From density inequalities to an energy bound: No⁸⁸⁺

No⁸⁸⁺ (silicon-like nobelium) has 14 electrons and a fixed nucleus, with H = Σᵢ(−½∇ᵢ² − 102/rᵢ) + W (continuum, nonrelativistic, atomic units), where W sums 1/rᵢⱼ over 91 pairs. A state with density ρ has kinetic energy T ≥ K∫ρ^(5/3) with K = 2.235 (Lieb–Thirring, with Frank, Hundertmark, Jex and Nam's constant), and ⟨W⟩ ≥ D(ρ) − C∫ρ^(4/3) with C = 1.68 (Lieb–Oxford), where D is the Hartree energy. Use them to bound No⁸⁸⁺'s lowest energy E.

Bounds are rounded outwards (lower ones down, upper ones up). Gaps and percentages come from the printed numbers.

The Hartree–Fock determinant [Ne] 3s² 3p² ³P gives E ≤ −21849. It has T = 21849 against K∫ρ^(5/3) = 15833, and a repulsion 197 below its Hartree energy against the allowance C∫ρ^(4/3) = 416 (ρ spherically averaged). So Lieb–Thirring gives away 6016, or 28% of T, and Lieb–Oxford 219.

Without W, Lieb–Thirring gives E ≥ −1.471 × 102² × 14^(1/3) ≥ −36886, where the exact shells give −102²(2/2 + 8/8 + 4/18) ≥ −23120. To keep W, use D(ρ) ≥ ∫Vρ − D(σ), which drops D(ρ − σ) ≥ 0. Here σ is a sum of Gaussians of charges q and radii a, with the potential V = Σq erf(r/a)/r. Then E ≥ 14μ − D(σ) + ∫min[Kρ^(5/3) − Cρ^(4/3) − (102/r − V + μ)ρ], minimized over ρ at each point. With (q, a) = (0.12, 0.0013), (0.77, 0.0062), (3.1, 0.019), (10, 0.051) and μ = −710, E ≥ −35383. That is still 12263 below the bare shells.

Instead, apply Lieb–Thirring only to a share ε of T, just to tame the concave term, and keep the rest exact. As f(ρ) = εKρ^(5/3) − Cρ^(4/3) ≥ −C²ρ/(4εK), that costs about εT + 14C²/(4εK) = 21849ε + 4.42/ε, which suggests ε ≈ 0.014. The full bound is best at ε = 0.014, which leaves 14 electrons in h = −0.493∇² − 102/r + V − C²/(0.056K), a shift of about 22.6. Then (q, a) = (1.3, 0.0088), (7, 0.038), (5.7, 0.11) gives D(σ) ≤ 1434.8 (the unrounded sum of self-energies near 76.6, 514, 118 and cross terms near 263, 75.8, 387) and, per electron, the lower bounds 1s² −4946.7, 2s² −1139.0, 2p⁶ −1118.0, 3s² −494.4, 3p² −486.8, so E ≥ −20841.8 − 1434.8 ≥ −22277.

A better line under f is a tangent to its convex envelope g, taken at the local value of σ: f(ρ) ≥ g(σ) + g′(σ)(ρ − σ). For ε = 0.018, g = f above ρ = (C/(2εK))³ = 9103, where the determinant has about 4.2 electrons. Now h = −0.491∇² − 102/r + V + g′(σ), with (q, a) = (0.15, 0.0044), (1.3, 0.01), (7.1, 0.039), (5.5, 0.11). The tables give its terms at a few radii (adding V's parts as rounded), and then its filled levels beside the unscreened ones.

r | σ | V | g′(σ)
0.01 | 109000 | 15 + 110 + 201 + 56 = 382 | 46.0
0.02 | 21500 | 7 + 65 + 189 + 56 = 317 | −10.4
0.05 | 4760 | 3 + 26 + 132 + 53 = 214 | −17.5
0.1 | 355 | 1 + 13 + 71 + 44 = 129 | −17.5
0.2 | 27.2 | 0.7 + 6.5 + 35.5 + 27.2 = 69.9 | −17.5

subshell | electrons | −102²/(1.964n²) | determinant's orbital energy | level ≥
1s | 2 | −5297 | −4923 | −4900.8
2s | 2 | −1324 | −1126 | −1131.7
2p | 6 | −1324 | −1105 | −1113.9
3s | 2 | −589 | −474 | −489.3
3p | 2 | −589 | −468 | −482.4

With D(σ) ≤ 1463.4 (the unrounded sum of self-energies near 2.04, 67.4, 516, 110 and cross terms near 20.1, 30.6, 8.46, 259, 73.0, 378) and ∫[σg′(σ) − g(σ)] ≤ 76.1, E ≥ −20691.8 − 1463.4 − 76.1 ≥ −22232. Other shares, with σ refitted, give:

ε | constant shift: E ≥ | tangent: E ≥ | gain
0.004 | −22845 | −22845 | none
0.009 | −22341 | −22334 | 7
0.04 | −22666 | −22325 | 341
0.07 | −23346 | −22509 | 837

Evaluating each step in the determinant splits the gap (uncertified):

step | constant, ε = 0.014 | tangent, ε = 0.018
Lieb–Oxford | 219.0 | 219.0
Lieb–Thirring on εT | 84.2 | 108.3
replacing f by a line | 121.1 | 52.7
D(ρ − σ) | 0.2 | 0.2
the rest (orbital relaxation, mesh and rounding) | 3.5 | 2.8

The pointwise, constant and tangent bounds miss the determinant by 62%, 2.0% and 1.8% of its energy. In the last, Lieb–Oxford causes 57% of the gap. The bound −22232 closes 70% of the bare shells' gap. Onsager's smearing, which needs no share of T, gives the best bound, E ≥ −22023. The pointwise, constant and tangent bounds took 0.2, 0.4 and 2 seconds, but the constant one started from the σ of Onsager's bound, which took 1.